O⁶⁺ in a plasma of screening length 5/8

In atomic units and in the continuum, two electrons around a fixed nucleus have H = Σ (pᵢ²/2 − 8y(rᵢ)) + Σ y(rᵢⱼ), with y = e^(−1.6r)/r and one pair. Bound the lowest energy E.

Final and intermediate bounds are rounded outwards (lower ones down, upper ones up). Gaps come from the printed bounds.

1. Hulthén's potential. The s levels of Hulthén's −8δ/(e^(δr) − 1) are −(8/k − kδ/2)₊²/2, for k = 1, 2, …. The same formula with k > ℓ bounds the others, as lowering the centrifugal 1/r² to δ²/(4 sinh²(δr/2)) keeps it solvable. With δ = 1.6 that potential lies below −8y, so without repulsion E ≥ −2·7.2²/2 = −51.84.
δ = 3.2 fits better: with x = 1.6r, y exceeds δ/(e^(δr) − 1) by 1.6e^(−x)(1/x − 1/sinh x) ≤ 1.6x·e^(−x)/6 < 1.6/16. That costs at most 0.8 a particle, and E ≥ −2·(6.4²/2 + 0.8) = −42.56.

2. Bazley's projection. That potential's ground state is (e^(−6.4r) − e^(−9.6r))/r, at −20.48, and everything else lies at least 20.16 higher. In it
⟨e^(1.6r)⟩ = (1/11.2 − 2/14.4 + 1/17.6)/(1/12.8 − 2/16 + 1/19.2) ≤ 1.386,
⟨r·e^(1.6r)⟩ = (1/11.2² − 2/14.4² + 1/17.6²)/(1/12.8 − 2/16 + 1/19.2) ≤ 0.2986.
As 1/y(r₁₂) ≤ (r₁ + r₂)e^(1.6(r₁ + r₂)), Cauchy–Schwarz makes y(r₁₂) at least 1/(2·1.386·0.2986) ≥ 1.208 times the projector on two such orbitals. With n particles in the orbital, the extra energy is at least 1.208 (n = 2), 20.16 (n = 1) or 2·20.16 (n = 0). So E ≥ −42.56 + 1.208 ≥ −41.36.

3. Trial states. In e^(−8r), ⟨y(r)⟩ = 4·8³/17.6² ≥ 6.61157. The distance u = r₁₂ has the density (256u² + 4096u³ + 65536u⁴/3)e^(−16u), so ⟨y(r₁₂)⟩ = 8³/(2·17.6²) + 2·8⁴/17.6³ + 4·8⁵/17.6⁴ ≤ 3.6952. Hence E ≤ 2·(8²/2 − 8·6.61157) + 3.6952 ≤ −38.08.
In e^(−7.5r), ⟨y(r)⟩ = 4·7.5³/16.6² ≥ 6.12389 and ⟨y(r₁₂)⟩ = 7.5³/(2·16.6²) + 2·7.5⁴/16.6³ + 4·7.5⁵/16.6⁴ ≤ 3.3990. Hence E ≤ 2·(7.5²/2 − 8·6.12389) + 3.3990 ≤ −38.33.

Result: −41.36 ≤ E ≤ −38.33. Relative to the trial state's total binding, 38.33, the gaps are 35.2% (δ = 1.6), 11.0% (δ = 3.2) and 7.9% (Bazley). With one particle fewer the energy is at least −(20.48 + 0.8) = −21.28, so the last one is bound by at least 17.05.

Second case. Two electrons around a fixed nucleus have H = Σ (pᵢ²/2 − 8y(rᵢ)) + Σ y(rᵢⱼ), with y = e^(−2.8r)/r and one pair.

1. Hulthén's potential. With δ = 2.8 that potential lies below −8y, so without repulsion E ≥ −2·6.6²/2 = −43.56.
δ = 5.6 fits better: with x = 2.8r, y exceeds δ/(e^(δr) − 1) by 2.8e^(−x)(1/x − 1/sinh x) ≤ 2.8x·e^(−x)/6 < 2.8/16. That costs at most 1.4 a particle, and E ≥ −2·(5.2²/2 + 1.4) = −29.84.

2. Bazley's projection. That potential's ground state is (e^(−5.2r) − e^(−10.8r))/r, at −13.52, and everything else lies at least 13.52 higher. In it
⟨e^(2.8r)⟩ = (1/7.6 − 2/13.2 + 1/18.8)/(1/10.4 − 2/16 + 1/21.6) ≤ 1.906,
⟨r·e^(2.8r)⟩ = (1/7.6² − 2/13.2² + 1/18.8²)/(1/10.4 − 2/16 + 1/21.6) ≤ 0.4965.
As 1/y(r₁₂) ≤ (r₁ + r₂)e^(2.8(r₁ + r₂)), Cauchy–Schwarz makes y(r₁₂) at least 1/(2·1.906·0.4965) ≥ 0.5283 times the projector on two such orbitals. With n particles in the orbital, the extra energy is at least 0.5283 (n = 2), 13.52 (n = 1) or 2·13.52 (n = 0). So E ≥ −29.84 + 0.5283 ≥ −29.32.

3. Trial states. In e^(−8r), ⟨y(r)⟩ = 4·8³/18.8² ≥ 5.79447. The distance u = r₁₂ has the density (256u² + 4096u³ + 65536u⁴/3)e^(−16u), so ⟨y(r₁₂)⟩ = 8³/(2·18.8²) + 2·8⁴/18.8³ + 4·8⁵/18.8⁴ ≤ 3.0065. Hence E ≤ 2·(8²/2 − 8·5.79447) + 3.0065 ≤ −25.70.
In e^(−7.2r), ⟨y(r)⟩ = 4·7.2³/17.2² ≥ 5.04661 and ⟨y(r₁₂)⟩ = 7.2³/(2·17.2²) + 2·7.2⁴/17.2³ + 4·7.2⁵/17.2⁴ ≤ 2.5715. Hence E ≤ 2·(7.2²/2 − 8·5.04661) + 2.5715 ≤ −26.33.

Result: −29.32 ≤ E ≤ −26.33. Relative to the trial state's total binding, 26.33, the gaps are 65.4% (δ = 2.8), 13.3% (δ = 5.6) and 11.4% (Bazley). With one particle fewer the energy is at least −(13.52 + 1.4) = −14.92, so the last one is bound by at least 11.41.

Third case. Two electrons around a fixed nucleus have H = Σ (pᵢ²/2 − 8y(rᵢ)) + Σ y(rᵢⱼ), with y = e^(−4r)/r and one pair.

1. Hulthén's potential. With δ = 4 that potential lies below −8y, so without repulsion E ≥ −2·6²/2 = −36.
δ = 8 fits better: with x = 4r, y exceeds δ/(e^(δr) − 1) by 4e^(−x)(1/x − 1/sinh x) ≤ 4x·e^(−x)/6 < 4/16. That costs at most 2 a particle, and E ≥ −2·(4²/2 + 2) = −20.

2. Bazley's projection. That potential's ground state is (e^(−4r) − e^(−12r))/r, at −8, and everything else lies at least 8 higher. In it
⟨e^(4r)⟩ = (1/4 − 2/12 + 1/20)/(1/8 − 2/16 + 1/24) = 3.2,
⟨r·e^(4r)⟩ = (1/4² − 2/12² + 1/20²)/(1/8 − 2/16 + 1/24) ≤ 1.227.
As 1/y(r₁₂) ≤ (r₁ + r₂)e^(4(r₁ + r₂)), Cauchy–Schwarz makes y(r₁₂) at least 1/(2·3.2·1.227) ≥ 0.1273 times the projector on two such orbitals. With n particles in the orbital, the extra energy is at least 0.1273 (n = 2), 8 (n = 1) or 2·8 (n = 0). So E ≥ −20 + 0.1273 ≥ −19.88.

3. Trial states. In e^(−8r), ⟨y(r)⟩ = 4·8³/20² = 5.12. The distance u = r₁₂ has the density (256u² + 4096u³ + 65536u⁴/3)e^(−16u), so ⟨y(r₁₂)⟩ = 8³/(2·20²) + 2·8⁴/20³ + 4·8⁵/20⁴ = 2.4832. Hence E ≤ 2·(8²/2 − 8·5.12) + 2.4832 ≤ −15.43.
In e^(−6.7r), ⟨y(r)⟩ = 4·6.7³/17.4² ≥ 3.97361 and ⟨y(r₁₂)⟩ = 6.7³/(2·17.4²) + 2·6.7⁴/17.4³ + 4·6.7⁵/17.4⁴ ≤ 1.8510. Hence E ≤ 2·(6.7²/2 − 8·3.97361) + 1.8510 ≤ −16.83.

Result: −19.88 ≤ E ≤ −16.83. Relative to the trial state's total binding, 16.83, the gaps are 114% (δ = 4), 18.8% (δ = 8) and 18.1% (Bazley). With one particle fewer the energy is at least −(8 + 2) = −10, so the last one is bound by at least 6.83.